Building Bazley's bound for ¹A₁g, ³E₁u and ¹E₂g in H₈⁶⁺ (regular octagon, R = 3 bohr)

Two electrons move in the continuum around fixed nuclei: H(1), H(2), H(3), H(4), H(5), H(6), H(7) and H(8) go round a regular octagon of side R, where R = 3. In atomic units Ĥ = h₁ + h₂ + 1/r₁₂, with h = −∇²/2 − 1/r_H(1) − 1/r_H(2) − 1/r_H(3) − 1/r_H(4) − 1/r_H(5) − 1/r_H(6) − 1/r_H(7) − 1/r_H(8). Energies omit the nuclear repulsion, 8·1/3 + 8·1/5.543 + 8·1/7.243 + 4·1/7.839 ≈ 5.725. The point group is D8h, with H(1) at (3.92, 0, 0) and the others placed by symmetry. In each of the sectors ¹A₁g (totally symmetric), ³E₁u (transforming like x) and ¹E₂g (transforming like x² − y²), the levels are E₀ ≤ E₁ ≤ …, with each multiplet counted once. Which configurations carry the lower bound on E₀?

Bounds are rounded outwards (lower ones down, upper ones up), and M's diagonal is rounded up with a margin. Gaps and percentages come from the printed numbers.

The states of h below −1.36 are counted by the eigenvalues above 1 of its Birman–Schwinger kernel. Expanding that in 1632 Sturmians, with a bound on the rest, shows that eigenvalue number 15 is at most 0.988, so there are only 14: 2×a₁g + 2×e₁u + e₂g + e₃u + b₁g + a₂u + e₁g. Gaussian orbitals |i⟩ approximate those. Bounds on their residuals prove h ≥ Σ eᵢ|i⟩⟨i| − 1.36(1 − P), where P projects on all 14. These are the main ones used below, with their radius about the centre of charge and their e:

orbital | √⟨r²⟩ | e
1a₁g | 3.65 | −2.0985
1e₁u | 3.81 | −2.0402
1e₂g | 3.98 | −1.9160
1e₃u | 4.13 | −1.7542
2a₁g | 3.0 | −1.6455
1a₂u | 3.6 | −1.5309
1e₁g | 4.1 | −1.4137
2e₁u | 3.8 | −1.4044

Without repulsion a configuration has its bare energy, the sum of its e. A state with an electron outside P is only known to lie above −2.0985 − 1.36 = −3.4585, a ceiling on every bound from these orbitals. Bazley's projection restores part of the repulsion: by Cauchy–Schwarz, 1/r₁₂ is at least the operator that is (Q r₁₂ Q)⁻¹ on a set Q of configurations and 0 elsewhere, so that replacement lowers every level. A bound is set either by an eigenvalue of the matrix inside Q or by something left outside. Q starts from the lowest configuration. Each later step adds the lowest one outside if that holds the bound down, and otherwise the one that gains most at that step. The first few give a certificate: with their bare energies D on a diagonal and a rounded matrix M ≥ Q r₁₂ Q, completing squares in D + M⁻¹ − x leaves as many negative ones as there are eigenvalues below x. That is done with the exact M⁻¹ and shown rounded, without terms under 0.0005, and rounding M and x can leave it a little below the table's row for the same configurations. The conclusions use each table's last row, and not these short certificates.

¹A₁g has 2·3/2 (a₁g⊗a₁g) + 2·3/2 (e₁u⊗e₁u) + 1·2/2 (e₂g⊗e₂g) + 1·2/2 (e₃u⊗e₃u) + 1·2/2 (b₁g⊗b₁g) + 1·2/2 (a₂u⊗a₂u) + 1·2/2 (e₁g⊗e₁g) = 11 configurations. From above, 64 correlated Gaussians give −3.9977, which leaves 0.1993 to recover from bare (1a₁g)².

added to Q | its bare energy | bound set by | E₀ ≥ | recovered
(1a₁g)² | −2.0985 − 2.0985 = −4.1970 | (1e₁u)² | −4.0804 | 58.5%
(1e₁u)² | −2.0402 − 2.0402 = −4.0804 | Q's matrix | −4.0026 | 97.5%
1a₁g 2a₁g | −2.0985 − 1.6455 = −3.7440 | Q's matrix | −4.0001 | 98.8%
(1a₂u)² | −1.5309 − 1.5309 = −3.0618 | Q's matrix | −4.0000 | 98.8%
(2a₁g)² | −1.6455 − 1.6455 = −3.2910 | Q's matrix | −3.9998 | 98.9%
1e₁u 2e₁u | −2.0402 − 1.4044 = −3.4446 | Q's matrix | −3.9996 | 99.0%
(1e₁g)² | −1.4137 − 1.4137 = −2.8274 | Q's matrix | −3.9996 | 99.0%
all 11 |  | Q's matrix | −3.9996 | 99.0%

For the first three, with x = −4.001:

rows of M | rows of M⁻¹, to four decimals | diagonal of D + M⁻¹ − x
4.75  −1.81  0.66 | 0.2485  0.0914  −0.0225 | 0.0525
−1.81  4.74  −0.74 | 0.0914  0.2504  0.0291 | 0.1710
0.66  −0.74  4.29 | −0.0225  0.0291  0.2416 | 0.4986

The quadratic form is about 0.499(v₃ − 0.045v₁ + 0.058v₂)² + 0.169(v₂ + 0.547v₁)² + 0.0007v₁². Outside Q nothing is below (1e₂g)² at −3.8320, so E₀ ≥ −4.001, against the table's −4.0001. Ignoring everything outside Q, (1a₁g)² alone, with its own ⟨r₁₂⟩, would give the false −4.1970 + 1/4.738 ≈ −3.986. Using only M's diagonal would give −3.986, which is 0.0117 above the upper bound.

³E₁u has 2·2 (a₁g⊗e₁u) + 2·1 (e₁u⊗e₂g) + 1·1 (e₂g⊗e₃u) + 1·1 (e₃u⊗b₁g) + 1·1 (a₂u⊗e₁g) = 9 configurations. From above, 128 correlated Gaussians give −3.9701, which leaves 0.1686 to recover from bare 1a₁g 1e₁u.

added to Q | its bare energy | bound set by | E₀ ≥ | recovered
1a₁g 1e₁u | −2.0985 − 2.0402 = −4.1387 | Q's matrix | −3.9755 | 96.8%
1e₁u 2a₁g | −2.0402 − 1.6455 = −3.6857 | Q's matrix | −3.9733 | 98.1%
1a₁g 2e₁u | −2.0985 − 1.4044 = −3.5029 | Q's matrix | −3.9723 | 98.7%
1e₁u 1e₂g | −2.0402 − 1.9160 = −3.9562 | Q's matrix | −3.9719 | 98.9%
2a₁g 2e₁u | −1.6455 − 1.4044 = −3.0499 | Q's matrix | −3.9717 | 99.1%
1a₂u 1e₁g | −1.5309 − 1.4137 = −2.9446 | Q's matrix | −3.9717 | 99.1%
1e₂g 1e₃u | −1.9160 − 1.7542 = −3.6702 | Q's matrix | −3.9716 | 99.1%
all 9 |  | Q's matrix | −3.9716 | 99.1%

For the first three, with x = −3.973:

rows of M | rows of M⁻¹, to four decimals | diagonal of D + M⁻¹ − x
6.13  −0.81  0.58 | 0.1681  0.0265  −0.0156 | 0.0024
−0.81  4.67  −0.79 | 0.0265  0.2243  0.0330 | 0.5116
0.58  −0.79  4.91 | −0.0156  0.0330  0.2108 | 0.6809

The quadratic form is about 0.681(v₃ − 0.023v₁ + 0.048v₂)² + 0.510(v₂ + 0.053v₁)² + 0.0006v₁². Outside Q nothing is below 1e₁u 1e₂g at −3.9562, so E₀ ≥ −3.973, against the table's −3.9723.

¹E₂g has 2·1 (a₁g⊗e₂g) + 2·3/2 (e₁u⊗e₁u) + 2·1 (e₁u⊗e₃u) + 1·1 (e₂g⊗b₁g) + 1·2/2 (e₃u⊗e₃u) + 1·2/2 (e₁g⊗e₁g) = 10 configurations. From above, 128 correlated Gaussians give −3.9014, which leaves 0.1790 to recover from bare (1e₁u)².

added to Q | its bare energy | bound set by | E₀ ≥ | recovered
(1e₁u)² | −2.0402 − 2.0402 = −4.0804 | 1a₁g 1e₂g | −4.0145 | 36.8%
1a₁g 1e₂g | −2.0985 − 1.9160 = −4.0145 | Q's matrix | −3.9062 | 97.3%
1e₁u 2e₁u | −2.0402 − 1.4044 = −3.4446 | Q's matrix | −3.9041 | 98.5%
1e₂g 2a₁g | −1.9160 − 1.6455 = −3.5615 | Q's matrix | −3.9031 | 99.1%
1e₁u 1e₃u | −2.0402 − 1.7542 = −3.7944 | Q's matrix | −3.9030 | 99.1%
(2e₁u)² | −1.4044 − 1.4044 = −2.8088 | Q's matrix | −3.9029 | 99.2%
(1e₁g)² | −1.4137 − 1.4137 = −2.8274 | Q's matrix | −3.9028 | 99.2%
all 10 |  | Q's matrix | −3.9028 | 99.2%

For the first three, with x = −3.905:

rows of M | rows of M⁻¹, to four decimals | diagonal of D + M⁻¹ − x
4.96  −1.88  −0.66 | 0.2399  0.0926  0.0243 | 0.0645
−1.88  4.76  0.43 | 0.0926  0.2475  −0.0093 | 0.1380
−0.66  0.43  4.88 | 0.0243  −0.0093  0.2090 | 0.6694

The quadratic form is about 0.669(v₃ + 0.036v₁ − 0.014v₂)² + 0.138(v₂ + 0.674v₁)² + 0.0010v₁². Outside Q nothing is below 1e₁u 1e₃u at −3.7944, so E₀ ≥ −3.905, against the table's −3.9041. Ignoring everything outside Q, (1e₁u)² alone, with its own ⟨r₁₂⟩, would give the false −4.0804 + 1/4.948 ≈ −3.878. Using only M's diagonal would give −3.879, which is 0.0224 above the upper bound.

Taking out of the full Q every configuration with an orbital of one symmetry lowers the bounds by:

orbitals | ¹A₁g | ³E₁u | ¹E₂g
a₁g | 0.1974 (to bare (1a₁g)²) | 0.1671 (to bare 1a₁g 1e₁u) | 0.1117 (to bare 1a₁g 1e₂g)
e₁u | 0.0808 (to bare (1e₁u)²) | 0.1671 (to bare 1a₁g 1e₁u) | 0.1776 (to bare (1e₁u)²)
e₂g | under 0.0001 | 0.0005 | 0.1117 (to bare 1a₁g 1e₂g)
e₃u | under 0.0001 | 0.0001 | 0.0002
a₂u | 0.0002 | 0.0001 | unused
e₁g | under 0.0001 | 0.0001 | 0.0001
b₁g | under 0.0001 | under 0.0001 | under 0.0001

The full bounds took 25 s. In the vector that attains each (uncertified), the slack comes from the projected repulsion and from replacing h by e. Those two parts reach from the unrounded bound up to that vector's own true energy, and so need not add up to the gap to the Gaussians' upper bound. That gap is also given relative to the ionization energy (the ion's ground energy, from a separate trial function, less this level's upper bound: −2.098 + 3.997 = 1.899 for ¹A₁g, −2.098 + 3.970 = 1.872 for ³E₁u, −2.098 + 3.901 = 1.803 for ¹E₂g).

sector | leading weights | true − projected repulsion | ⟨h₁ + h₂⟩ − bare | gap
¹A₁g | (1a₁g)² 0.763, (1e₁u)² 0.232, 1a₁g 2a₁g 0.0045 | 0.1700 − 0.1681 = 0.0019 | 0.0006 | 0.0019 (0.10%)
³E₁u | 1a₁g 1e₁u 0.968, 1e₁u 1e₂g 0.028, 1e₁u 2a₁g 0.0029 | 0.1611 − 0.1602 = 0.0009 | 0.0006 | 0.0015 (0.080%)
¹E₂g | (1e₁u)² 0.684, 1a₁g 1e₂g 0.312, 1e₁u 2e₁u 0.0012 | 0.1563 − 0.1554 = 0.0009 | 0.0006 | 0.0014 (0.078%)